Closed-form bounds for a C₂₁H₁₅ radical with four hexagons in the Hubbard model

The molecule is C₂₁H₁₅, with the SMILES [CH2]c1ccc2c(c1)c(-c1ccccc1)cc1ccccc12. Its 21 carbons, numbered in that order, have one π orbital each, and the 24 bonds are 1–2–…–7, 8–9–…–14, 15–16–…–21, 2–7, 5–21, 6–8, 8–15, 9–14 and 16–21. The Hamiltonian is H = −t Σ hᵢⱼ + U Σ nᵢ↑nᵢ↓, where hᵢⱼ = Σσ (c†ᵢσ cⱼσ + h.c.) hops along a bond. Here t = 1 and U = 2.4, so energies are in units of t.

We bracket E₀, the lowest energy of this finite lattice model with 21 π electrons, from the bond graph and its spectrum. Working figures are rounded, while bounds come from interval arithmetic.

Bounds are rounded outwards (lower ones down, upper ones up), and working figures to the nearest. Gaps and percentages come from the printed bounds.

The graph is bipartite, with the 11 atoms 1, 3, 5, 7, 8, 10, 12, 14, 16, 18 and 20 on one sublattice and 10 on the other, so by Lieb's theorem the ground state has spin 1/2. Its adjacency matrix A has one zero eigenvalue, and the others are ±x, where y = x² solves y¹⁰ − 24y⁹ + 242y⁸ − … + 187 = 0. So x = 2.5080, 2.1172, 2.0138, 1.6216, 1.4355, 1.1986, 1 (twice), 0.8797 and 0.5211. Dropping the repulsion gives E₀ ≥ −2Σx ≥ −28.591.

At half filling the repulsion equals 1.2Σ(nᵢ − 1)². Shared equally among each atom's bonds, it leaves 24 dimers, whose lowest states are singlets at w/2 − √(w²/4 + 4), with w the mean of 2.4/degree over the two ends.

degrees | bonds | w | energy ≥
1 and 3 | 1 | 8/5 | −1.3541
2 and 2 | 8 | 6/5 | −1.4881
2 and 3 | 10 | 1 | −1.5616
3 and 3 | 5 | 4/5 | −1.6397

These add up to −37.0734, worse than dropping the repulsion. Give each atom all of its repulsion and half of each hop. Its d neighbours act as one orbital with hopping √d/2, so that star's lowest energy is 0.6 − √(0.36 + d). With one of degree 1, 13 of degree 2 and seven of degree 3, E₀ ≥ −0.5662 − 13×0.9363 − 7×1.2331 = −21.3698.

Langer and Mattis's bound splits H − 12.6 by spin, into two copies of Tσ + 0.6Σsᵢ(nᵢσ − ½), where Tσ is one spin's hopping and sᵢ = 2nᵢ,−σ − 1 = ±1 is conserved. With s the diagonal matrix of those signs, each is at least −½tr√(A² + 0.36 − 0.6(As + sA)). Changing sign on one sublattice reverses only the last term, so by concavity it can be dropped:
E₀ ≥ 12.6 − tr√(A² + 0.36) ≈ 12.6 − 2(2.5788 + 2.2006 + 2.1013 + 1.7290 + 1.5558 + 1.3404 + 2×1.1662 + 1.0648 + 0.7947) − 0.6 = −19.3956, and the certified bound is E₀ ≥ −19.396.

For upper bounds, let the two spins fill the negative levels of −A with opposite staggered potentials ±Δ. At Δ = 0.5, with ω = √(x² + Δ²), each eigenvalue ±x contributes −x²/ω to the hopping energy and Δ/ω to the total staggered moment.

x | eigenvalues | ω | x²/ω | Δ/ω
2.5080 | 2 | 2.5574 | 2.4596 | 0.1955
2.1172 | 2 | 2.1754 | 2.0606 | 0.2298
2.0138 | 2 | 2.0749 | 1.9545 | 0.2410
1.6216 | 2 | 1.6969 | 1.5496 | 0.2947
1.4355 | 2 | 1.5201 | 1.3556 | 0.3289
1.1986 | 2 | 1.2987 | 1.1062 | 0.3850
1.0000 | 4 | 1.1180 | 0.8945 | 0.4472
0.8797 | 2 | 1.0119 | 0.7648 | 0.4941
0.5211 | 2 | 0.7222 | 0.3760 | 0.6923
0.0000 | 1 | 0.5000 | 0.0000 | 1.0000

The hopping energy is −26.8318, and the moment per atom is m = 0.40530. Each atom's double occupancy is (1 − mᵢ²)/4, and uneven moments only lower the total, so this spin-density wave's repulsion is at most 12.6(1 − m²) ≈ 10.5302, and E₀ ≤ −16.301. A self-consistent unrestricted determinant reaches −16.418, with |n↑ − n↓| = 0.78 (1), 0.47 (7), 0.41 (3, 15), 0.37 (4), 0.35 (17), 0.33 (20), 0.32 (8), 0.31 (2, 18, 19), 0.30 (5), 0.29 (10, 14), 0.28 (12), 0.27 (6), 0.26 (11, 13), 0.25 (21), 0.24 (16) and 0.23 (9) on the atoms in brackets.

A product of singlets puts the six-electron ground state on the hexagons {2, 3, 4, 5, 6, 7}, {9, 10, 11, 12, 13, 14} and {16, 17, 18, 19, 20, 21} (at most −4.9928 each) and the two-electron one on 8–15 (1.2 − √5.44 = −1.1324), and leaves one electron on atom 1. The other five bonds average to zero, so E₀ ≤ −16.110.

With the unrestricted determinant, −19.396 ≤ E₀ ≤ −16.418, a gap of 18% of that state's binding energy from separate atoms. The ground state is also a trial state at any other U′, with energy E₀ + (U′ − 2.4)D, where D = Σ⟨nᵢ↑nᵢ↓⟩. Langer and Mattis's bound is −28.591 at U′ = 0 and −11.118 at U′ = 7, so (−11.118 + 16.418)/4.6 ≤ D ≤ (−16.418 + 28.591)/2.4. The mean double occupancy D/21 therefore lies between 0.054 and 0.242.